Two qubits with YY coupling, and one mode with anisotropic coupling

With Pauli matrices X, Y, Z and an untruncated oscillator a, in units of a's quantum,
H = 0.5(Z₁ + Z₂) + 0.25Y₁Y₂ + a†a + [(0.5(X₁ + X₂) + 0.25i(Y₁ + Y₂))a† + h.c.].
Bound the ground energy E from below, by sums of squares and by constraints on the ground state's moments.

Bounds are rounded outwards (lower ones down, upper ones up). Gaps and percentages come from the printed numbers, unless stated otherwise.

H is real and commutes with Z₁Z₂(−1)^(a†a) and the relabelling (2 → 1, 1 → 2). A Ritz state with up to 10 quanta gives E ≤ −1.61039576, which is S ≈ 0.580 below the uncoupled level at −1.0308. Dropping the square A†A with A = 0.5(X₁ + X₂) + 0.25i(Y₁ + Y₂) + a leaves −0.625 + 0.75(Z₁ + Z₂) − 0.5X₁X₂ + 0.125Y₁Y₂, so E ≥ −2.2500, a gap of 1.1 S.

Any other squares A†A may be dropped too, if what remains acts on the qubits alone. Letting A combine a, a† and qubit operators of the same symmetry gives −1.6749, closing 90% of that gap. Further terms in A, the best pair first, with the runners-up in brackets:
X₁X₂a and X₁X₂a†: −1.6411, 95% closed (in their place, the pair with Z₁Z₂a would reach about −1.6464 and that with Y₁Y₂a −1.6534).

Pruned and rounded, such a certificate is H = R + Σ Qᵢⱼvᵢ†vⱼ, with Q positive semidefinite and given by its lower triangle:
v = (X₁ + X₂, i(Y₁ + Y₂), X₁Z₂ + Z₁X₂, a, a†, X₁X₂a, X₁X₂a†),
Q = [0.308; −0.125, 0.117; 0.125, −0.054, 0.117; 0.161, 0, 0.003, 0.32; 0.089, −0.125, −0.003, 0, 0.18; 0.161, −0.003, 0, 0.091, 0, 0.32; 0.089, 0.003, 0.125, 0, −0.091, 0, 0.18].
Expanding reproduces H's terms with oscillators, here up to adjoints and relabelling:
X₁a: 0.161 + 0.089 + 0.161 + 0.089 = 0.5
iY₁a: −0.125 − 0.125 = −0.25
a†a: 0.32 + 0.18 + 0.32 + 0.18 = 1
X₁Z₂a: 0.003 − 0.003 + 0.003 − 0.003 = 0
X₁X₂a†a: 2·0.091 − 2·0.091 = 0
What remains is R = −1.444 − 0.218(X₁X₂ + Y₁Y₂) − 0.216Z₁Z₂, whose lowest eigenvalue gives E ≥ −1.664. This short version closes 92% of the first gap.

Allowing every A that is linear in the oscillator is the same as minimizing ⟨H⟩ over moments of degree 2 with all ⟨A†A⟩ ≥ 0, and gives −1.61116. An eigenstate also has ⟨[H, O]⟩ = 0, which that optimum violates. Of the most violated cases, these four gain most, with shares from unrounded bounds:
[H, X₁a] = −0.5 + 0.25Z₁ − 0.5X₁X₂ − 0.25iX₁Y₂ − X₁a + iY₁a − 0.5iZ₁Y₂a − 0.5(Z₁a² − Z₁a†a) has the mean 0.0059. Imposed alone, it closes 4.0% of what is left.
[H, iY₁Z₂a] = 0.25Z₂ − 0.25iY₁X₂ + 0.5(Y₁Y₂ − Z₁Z₂) − 0.5X₂a + X₁Z₂a − iY₁Z₂a + 0.5i(Y₁X₂a² − Y₁X₂a†a) + Y₁Y₂a² + Y₁Y₂a†a − Z₁Z₂a² − Z₁Z₂a†a has the mean 0.0059. Imposed alone, it closes under 1% of what is left.
[H, X₁Z₂a] = −0.5Z₂ − 0.25(X₁X₂ − Z₁Z₂) − 0.5iX₁Y₂ − X₁Z₂a + iY₁Z₂a + 0.5(X₁X₂a² − X₁X₂a†a − Z₁Z₂a² + Z₁Z₂a†a) − i(X₁Y₂a² + X₁Y₂a†a) has the mean 0.0026. Imposed alone, it closes under 1% of what is left.
[H, iY₁a] = 0.25 − 0.5Z₁ − 0.5iY₁X₂ + 0.25Y₁Y₂ + X₁a − iY₁a − Z₁a² − Z₁a†a has the mean 0.0025. Imposed alone, it closes under 1% of what is left.
A ground state has ⟨O†[H, O]⟩ ≥ 0 as well, since O cannot lower its energy. One case limits the fourth moment:
O = a²: ⟨X₁a†²a + X₂a†²a + 0.5i(Y₁a†²a + Y₂a†²a) + 2a†²a²⟩ ≤ 0.

In the table O runs over the products whose commutator fits the degree, and ⟨Oᵢ†[H, Oⱼ]⟩ is a positive matrix.
constraints | moments | lower bound | gap/S | time
degree 2: squares | 19 | −1.61116 | 0.0013 | 10 ms
and [H, O] | 19 | −1.61088 | 8.3e-4 | 10 ms
and O†[H, O] | 19 | −1.61088 | 8.3e-4 | 40 ms
degree 4: squares alone | 44 | −1.61116 | 0.0013 | 30 ms
and O†[H, O] for O = a² | 44 | −1.610477 | 1.4e-4 | 30 ms
and [H, O] | 44 | −1.610434 | 6.6e-5 | 30 ms
and O†[H, O] | 44 | −1.61039611* | 6.0e-7 | 0.1 s
*Proved, but the solver was too inaccurate to tell whether these constraints give more.
Squares of degree 4 alone gain nothing, as their quartic terms cannot cancel. The solver's residuals are bounded with the ground state's ‖aᵏψ‖ ≤ 1.5ᵏ, which follows from taking those powers for O. Maximizing ⟨H⟩ under the last row's constraints gives E ≤ −1.6103954 with no trial state.

With ⟨H⟩ held below the Ritz bound, the sixth row encloses these moments of the equal mixture of ground states:
moment | first row's optimum (uncertified) | proved
⟨Z₁⟩ | −0.684 | [−0.6852, −0.6849]
⟨Y₁Y₂⟩ | −0.085 | [−0.0860, −0.0858]
⟨X₁a⟩ | −0.530 | [−0.5279, −0.5274]
⟨iY₁a⟩ | 0.220 | [0.2198, 0.2200]
⟨a²⟩ | 0.420 | [0.4174, 0.4180]
⟨a†a⟩ | 0.375 | [0.3710, 0.3717]